Glauber dynamics of a lattice gas on the diamond chain

Every site of the diamond chain (each hub site has 4 slanted bonds; each side site has 2 slanted bonds and 1 vertical bond) has a particle (●) or none (○). A configuration's weight has a factor 0 per slanted bond with both ends occupied, 1/2 per vertical bond with both ends occupied, 2/3 per particle on hub sites and 1/4 per particle on side sites. At rate 1 each site is redrawn given the rest. Bound the generator's least nonzero decay rate Δ, for all large periodic systems whose length is a multiple of 6 cells.

All bounds and ranges are rounded outwards (lower limits down, upper ones up). The percentage width comes from the printed bounds.

Dobrushin's bound. A one-site difference between two coupled copies heals at rate 1. It spreads to a neighbour no faster than its influence, the total variation by which it changes that neighbour's law. So Δ ≥ 1 − Σ influence. Throughout, outside neighbours are treated as independent, even if shared or adjacent, which only adds cases. A site's law, as one neighbour (the partner) changes, with one row for each value of its odds:
other neighbours | odds ●:○ without the partner | P(●) if the partner is ●, ○ | influence
hub site, slanted bond:
slanted ●●● | 0:1 | 0, 0 | 0
slanted ○○○ | 2:3 | 0, 2/5 | 2/5
side site, slanted bond:
slanted ●, vertical ● | 0:1 | 0, 0 | 0
slanted ○, vertical ● | 1:8 | 0, 1/9 | 1/9
slanted ○, vertical ○ | 1:4 | 0, 1/5 | 1/5
side site, vertical bond:
slanted ●● | 0:1 | 0, 0 | 0
slanted ○○ | 1:4 | 1/9, 1/5 | 4/45
Here weighting hub and side sites 15:16 multiplies each term by the neighbour's weight over the site's, and 1 − max((64/15)·1/5, (15/8)·2/5 + 1·4/45) gives Δ ≥ 11/75.

Pairs. Minus the generator is a sum H of projectors hₓ = 1 − (conditional average over site x), which commute unless adjacent, so H² ≥ H + Σ{h,h′} over bonds. Also {h,h′} ≥ −c(th + h′/t) for any t > 0, with c the two sites' maximal correlation given the rest. The largest distinct values:
bond | their odds without each other | joint weights | c²
slanted | 2:3, 1:8 | [[0,16], [3,24]] | 48²/(16·27·3·40) = 2/45
slanted | 2:3, 1:4 | [[0,8], [3,12]] | 24²/(8·15·3·20) = 2/25
vertical | 1:4, 1:4 | [[1,8], [8,32]] | 32²/(9·40·9·40) = 16/2025
So c ≤ 0.2829 on slanted bonds and 4/45 on vertical bonds. Then weighting hub and side sites 4:3 multiplies each term by the neighbour's weight over the site's, and 1 − max(3·0.2829, (8/3)·0.2829 + 1·4/45) gives Δ ≥ 0.1513.

The coefficient of h may depend on the other sites, which h leaves alone. An exact check shows {h,h′} + ah + a′h′ ≥ 0 with these a, listed by the site's odds without its partner, for partner ●, ○ (a dash where h vanishes):
side site, slanted bond: 1:8 → –, 0.22; 1:4 → –, 0.39
hub site, slanted bond: 2:3 → –, 0.21
side site, vertical bond: 1:4 → 0.4, 0.05
Over its bonds, a site's a add up to 4·0.21 = 0.84 amid slanted ○○○○ (hub); 2·0.22 + 0.4 = 0.84 amid slanted ○○, vertical ● (side); 2·0.39 + 0.05 = 0.83 amid slanted ○○, vertical ○ (side). The largest possible sum is 0.84, so Δ ≥ 0.16.

Clusters. A semidefinite program shares the products in H² among the bonds and the connected sets of k sites, so that each set's Σb{h,h′} + Σah is ≥ 0 for every boundary. Then Δ ≥ 1 − Σa, summed over the sets that contain a site.
k | shapes | boundary cases | Δ ≥ (each a constant) | Δ ≥ (each a depends on the neighbours) | unknowns in the latter | seconds
2 | 2 | 7 | 0.154 | 0.176 | 5 | 0.02
3 | 3 | 29 | 0.360 | 0.364 | 20 | 0.02
4 | 3 | 51 | 0.410 | 0.417 | 32 | 0.05
5 | 5 | 111 | 0.434 | 0.440 | 58 | 0.3
Without the positive products of non-neighbours, k = 5 gives 0.322.

Upper bound. Δ ≤ ⟨H²⟩/⟨H⟩ for any test function. Take Σεₓuₓ, with u = 1, 0 on ●, ○ and ε changing sign across slanted bonds only. With dₓ = hₓuₓ, the ratio is 1 + 2Σ_bonds Re(ε*ε′)⟨dd′⟩/Σ_sites |ε|²⟨d²⟩. Each average lies between its extremes over all boundary conditions of a surrounding patch:
patch | ⟨d²⟩ hub | ⟨d²⟩ side | ⟨dd′⟩ slanted | ⟨dd′⟩ vertical | Δ ≤
6 sites (0.01 s) | 0.132 to 0.202 | 0.068 to 0.116 | 0.0178 to 0.0364 | 0.0061 to 0.0103 | 0.720
10 sites (0.02 s) | 0.144 to 0.167 | 0.0814 to 0.0879 | 0.0194 to 0.0226 | 0.00723 to 0.00782 | 0.593
14 sites (0.03 s) | 0.157 to 0.161 | 0.0814 to 0.0831 | 0.021 to 0.0222 | 0.00723 to 0.00739 | 0.532
20 sites (0.7 s) | 0.1594 to 0.1597 | 0.0825 to 0.0827 | 0.02137 to 0.02147 | 0.00733 to 0.00735 | 0.520
Per cell, the last is 1 + (−8·0.02137 + 2·0.00735)/(0.1597 + 2·0.0827). So 0.440 ≤ Δ ≤ 0.520, a width of 15% of the upper bound.